The equation of state of the Kondo lattice model on the zigzag ladder

Spin-½ electrons move on an infinite one-dimensional lattice. Each site i also has a localized spin ½, labelled i′. The bonds are of two types:
  α (first neighbours): j–(j+1), with t = 1
  β (second neighbours): j–(j+2), with t = 0.5
Each site has four bonds.

  H = −Σ_bonds t T_ij + Σ_sites J_K S_i·S_i′,

with T_ij = Σ_σ (c†_iσ c_jσ + h.c.), n_i = n_i↑ + n_i↓ and S_i the spin at i. Here J_K = 3. Let e(n) be the ground-state energy per site at n electrons per site. What do bounds on it prove about the chemical potential, the charge gap at n = 1 and phase separation?

Bounds are rounded outwards (lower ones down, upper ones up), the lines' intercepts down and trial values Φ up; a tiny safety margin can shift even round values. Percentages come from the printed numbers.

Lower bounds come from Anderson's argument. In a symmetry-averaged state equivalent terms have equal means, so one cell of H − μ Σ n_i has the same mean as any cluster operator h with the same total coefficient for each type of term. That mean is at least the lowest level of h over all particle numbers. The coefficients are optimized on the sites 0 1 2, and then on 0 1 2 3 4, there with T_ij and S_i·S_j allowed on further pairs, in 2 s a point. Upper bounds are from matrix-product states of bond dimension up to 56. The gap between the two is given relative to the energy that the upper bound gains over uncorrelated sites, filled at random so as to minimize just the on-site terms.

At n = 1, with sites numbered from 1 as listed, the coefficients on three sites, at μ = 0, round to
  h = −(T_12 + T_23)/2 − 0.5 T_13 + 2(S_1·S_1′ + S_3·S_3′)/2 + S_2·S_2′.
With 0, 1, 2, … electrons the lowest levels are about 0.00, −1.53, −2.37, −2.762, −2.27, −1.25, 0.00. The proved minimum gives e ≥ −2.7622 ≥ −2.763.

The table's other lower bounds, including all those on 5 sites, come from separate certificates that are not shown. Unless stated otherwise, what follows uses the better lower bound in each row. Each certificate holds at every density, as a line of slope μ below e(n).
n | lower bound, 3 sites | lower bound, 5 sites | upper bound | uncorrelated sites | gap | the better bound's line
1/3 | −1.531 | −1.335 | −1.275 | −0.750 | 11% | −0.342 − 2.979n
1/2 | −1.950 | −1.757 | −1.682 | −1.125 | 13% | −0.663 − 2.188n
2/3 | −2.370 | −2.091 | −2.000 | −1.500 | 18% | −0.901 − 1.785n
1 | −2.763 | −2.541 | −2.529 | −2.250 | 4.3% | −2.476 − 0.065n
4/3 | −2.268 | −2.072 | −2.011 | −1.500 | 12% | −4.903 + 2.123n
3/2 | −1.759 | −1.642 | −1.592 | −1.125 | 11% | −5.941 + 2.866n
5/3 | −1.251 | −1.143 | −1.110 | −0.750 | 9.2% | −6.343 + 3.12n
Exactly, e(0) = 0 and e(2) = 0.

Since e is convex, its slopes on either side of n lie between those of any chords to a lower and a higher density. The best chords give:
  n = 1/3: μ ≥ (−1.335 − 0)/(1/3) ≥ −4.01 and μ ≤ (−1.682 + 1.335)/(1/6) ≤ −2.08
  n = 1/2: μ ≥ (−1.757 + 1.275)/(1/6) ≥ −2.90 and μ ≤ (−2.529 + 1.757)/0.5 ≤ −1.54
  n = 2/3: μ ≥ (−2.091 + 1.275)/(1/3) ≥ −2.45 and μ ≤ (−2.529 + 2.091)/(1/3) ≤ −1.31
  n = 1: μ ≥ (−2.541 + 2.000)/(1/3) ≥ −1.63 and μ ≤ (−2.011 + 2.541)/(1/3) ≤ 1.59
  n = 4/3: μ ≥ (−2.072 + 2.529)/(1/3) ≥ 1.37 and μ ≤ (−1.592 + 2.072)/(1/6) ≤ 2.88
  n = 3/2: μ ≥ (−1.642 + 2.011)/(1/6) ≥ 2.21 and μ ≤ (−1.110 + 1.642)/(1/6) ≤ 3.20
  n = 5/3: μ ≥ (−1.143 + 1.592)/(1/6) ≥ 2.69 and μ ≤ (0 + 1.143)/(1/3) ≤ 3.43
The charge gap at n = 1, the jump of the slope, is at most 1.59 + 1.63 = 3.22. Chords cannot show that it is positive.

If two densities coexist, e is linear between them. That rules out these pairs, and any that enclose them:
  0 and 1/2: mixed with weights 1/3 and 2/3, they have energy at least −1.172, but e(1/3) ≤ −1.275;
  1/3 and 1: mixed with weights 1/2 and 1/2, they have energy at least −1.938, but e(2/3) ≤ −2.000;
  2/3 and 4/3: mixed with weights 1/2 and 1/2, they have energy at least −2.082, but e(1) ≤ −2.529;
  1 and 3/2: mixed with weights 1/3 and 2/3, they have energy at least −1.942, but e(4/3) ≤ −2.011;
  3/2 and 2: mixed with weights 2/3 and 1/3, they have energy at least −1.095, but e(5/3) ≤ −1.110.

At a given μ the density minimizes e − μn. A line a + sn and a trial value Φ of e − μn then require a + (s − μ)n ≤ Φ.
  At μ = −2 the state with n = 1/2 reaches −0.682, so n ≥ (−0.682 + 0.342)/(−2.979 + 2) ≥ 0.34 and n ≤ (−0.682 + 2.476)/(−0.065 + 2) ≤ 0.93.
  At μ = −0.5 the state with n = 1 reaches −2.029, so n ≥ (−2.029 + 0.901)/(−1.785 + 0.5) ≥ 0.87 and n ≤ (−2.029 + 2.476)/(−0.065 + 0.5) ≤ 1.03.
  At μ = 0.5 the state with n = 1 reaches −3.029, so n ≥ (−3.029 + 2.476)/(−0.065 − 0.5) ≥ 0.97 and n ≤ (−3.029 + 4.903)/(2.123 − 0.5) ≤ 1.16.
  At μ = 2 the state with n = 4/3 reaches −4.677, so n ≥ (−4.677 + 2.476)/(−0.065 − 2) ≥ 1.06 and n ≤ (−4.677 + 5.941)/(2.866 − 2) ≤ 1.46.